The Ising ferromagnet in a field on a three-dimensional net with coordination 4 and 5, from its Lee–Yang zeros

The infinite net has sites A to E in each cell (r₁,r₂,r₃). The bonds are A–B, A–B(0,1,0), A–C(−1,0,0), A–D(0,0,−1), A–E(−1,0,−1), B–C, B–D, B–E(0,0,−1), C–D(1,0,0), C–E, C–E(0,−1,0), D–E and their translates, where a bare letter means cell 0. Relative to all spins up, each bond of unlike spins has weight u = e^(−2βJ) = 2/3, and each down spin z = e^(−2βh) = 1/3. Bound p = lim (ln Z)/N per site.

Bounds are rounded outwards (lower ones down, upper ones up), and the table's gaps come from the printed numbers.

By Lee and Yang all zeros lie at z = e^(iθ), so p is the mean of g(x) = ½ ln(4/9 + (1/3)x) over x = 2 − 2cos θ in [0, 4], and g's derivatives alternate in sign. The cluster expansion p = Σ bₖzᵏ gives cₖ = ⟨cos kθ⟩ = −k bₖ, and then ⟨x⟩ = 2 − 2c₁, ⟨x²⟩ = 6 − 8c₁ + 2c₂, and so on.

A cell has one site of coordination 4 and four sites of coordination 5, twelve bonds, no triangles and five four-rings. Expanding the density of down spins on Weitz's tree of self-avoiding walks gives, per cell of five sites:
5b₁ = u⁴ + 4u⁵, so c₁ = −176/1215
5b₂ = 4u⁷ + (15/2)u⁸ − 4u⁹ − 10u¹⁰, so c₂ ≈ −0.09971
5b₃ = 22u¹⁰ + 20u¹¹ − (143/3)u¹² − 60u¹³ + 26u¹⁴ + (124/3)u¹⁵, so c₃ ≈ −0.07231
5b₄ = 4u¹¹ + 9u¹² + 108u¹³ + 30u¹⁴ − 404u¹⁵ − (1081/4)u¹⁶ + 476u¹⁷ + 442u¹⁸ − 184u¹⁹ − 212u²⁰, so c₄ ≈ −0.05977
5b₅ = 4u¹³ + 44u¹⁴ + 100u¹⁵ + 453u¹⁶ − 336u¹⁷ − 2834u¹⁸ − 500u¹⁹ + (27461/5)u²⁰ + 2776u²¹ − 4522u²² − 3272u²³ + 1367u²⁴ + (6144/5)u²⁵, so c₅ ≈ −0.04726
5b₆ = 2u¹⁴ + 8u¹⁵ + 78u¹⁶ + 330u¹⁷ + 670u¹⁸ + 1336u¹⁹ − 5225u²⁰ − (50786/3)u²¹ + 8648u²² + 49556u²³ + (8921/2)u²⁴ − 65838u²⁵ − 25456u²⁶ + (126056/3)u²⁷ + 24529u²⁸ − 10482u²⁹ − (23122/3)u³⁰, so c₆ ≈ −0.03824
The next cₖ are about −0.0300, −0.0234, −0.0174.

For k = 0, 1, …, the moments mₖ = ⟨xᵏ⟩ begin 1, 2782/1215, 2054734/295245, then about 23.2937, 81.6773, 294.315. The means of (4 − x)xᵏ begin 2078/1215, 129874/59049, then about 4.54395, 11.4976, 32.3941. These means, and the rules and series below, use the unrounded cₖ.

A Gauss, Radau or Lobatto rule replaces the spectrum by a few weighted nodes with the same moments up to order K, fixing none, one or both ends of x's range as nodes. The others are the roots of a polynomial that is orthogonal under the weight which vanishes at those ends. The rule integrates a Hermite interpolant of g, whose remainder has one sign, so rules with a node at 0 give lower bounds and the others upper bounds.
K = 1: Lobatto gives 0.4276 g(0) + 0.5724 g(4) ≈ −0.1734 + 0.1647, so p ≥ −0.009.
   Gauss gives g(2.290), so p ≤ 0.095.
K = 2: Radau gives 0.2467 g(0) + 0.7533 g(3.039) ≈ −0.1000 + 0.1419, so p ≥ 0.041.
   Radau gives 0.6302 g(1.286) + 0.3698 g(4) ≈ −0.0428 + 0.1064, so p ≤ 0.064.
K = 3: Lobatto gives 0.16142 g(0) + 0.5505 g(2.066) + 0.2881 g(4) ≈ −0.0655 + 0.0344 + 0.0829, so p ≥ 0.0518.
   Gauss, from the roots of x² − 4.2867x + 2.8558, gives 0.4445 g(0.8250) + 0.5555 g(3.462) ≈ −0.0732 + 0.1303, so p ≤ 0.0571.
K = 4: Radau, from the roots of x² − 5.0805x + 5.2686, gives 0.11296 g(0) + 0.4268 g(1.452) + 0.46025 g(3.6285) ≈ −0.04580 − 0.01584 + 0.11579, so p ≥ 0.0541.
   Radau, from the roots of x² − 3.2959x + 1.5817, gives 0.3353 g(0.5830) + 0.43857 g(2.7129) + 0.22611 g(4) ≈ −0.07514 + 0.06560 + 0.06505, so p ≤ 0.0556.

Gaps are relative to the last row's midpoint, p ≈ 0.0550.
K | p ≥ | p ≤ | gap/p
5 | 0.05473 | 0.05511 | 0.69%
6 | 0.05489 | 0.05500 | 0.20%
7 | 0.054934 | 0.054965 | 0.056%
8 | 0.0549472 | 0.0549558 | 0.016%
9 | 0.0549507 | 0.0549533 | 0.0047%
These rules and 9 exact moments took 4 s. Up to K = 1 the lower rules don't beat the trivial p ≥ 0. The cluster expansion begins with about 0.048285 + 0.0055397 + 0.00089267 + 0.00018446 ≈ 0.05490. Over a range of z, K = 8 gives:
z | p ≥ | p ≤
1/10 | 0.015009 | 0.015010
1/4 | 0.039775 | 0.039777
1/3 | 0.054947 | 0.054956
1/2 | 0.08910 | 0.08939
3/4 | 0.1500 | 0.1582
9/10 | 0.180 | 0.217

The magnetization is M = ⟨(8/9)/(4/9 + (1/3)x)⟩. That function's derivatives have the opposite signs, so the K = 9 rules swap sides and give 0.873888 ≤ M ≤ 0.873938. Using only |cₖ| ≤ 1 beyond order 9 would leave a gap of 4.9×10⁻⁶ in p, 1.9 times the one in the row K = 9.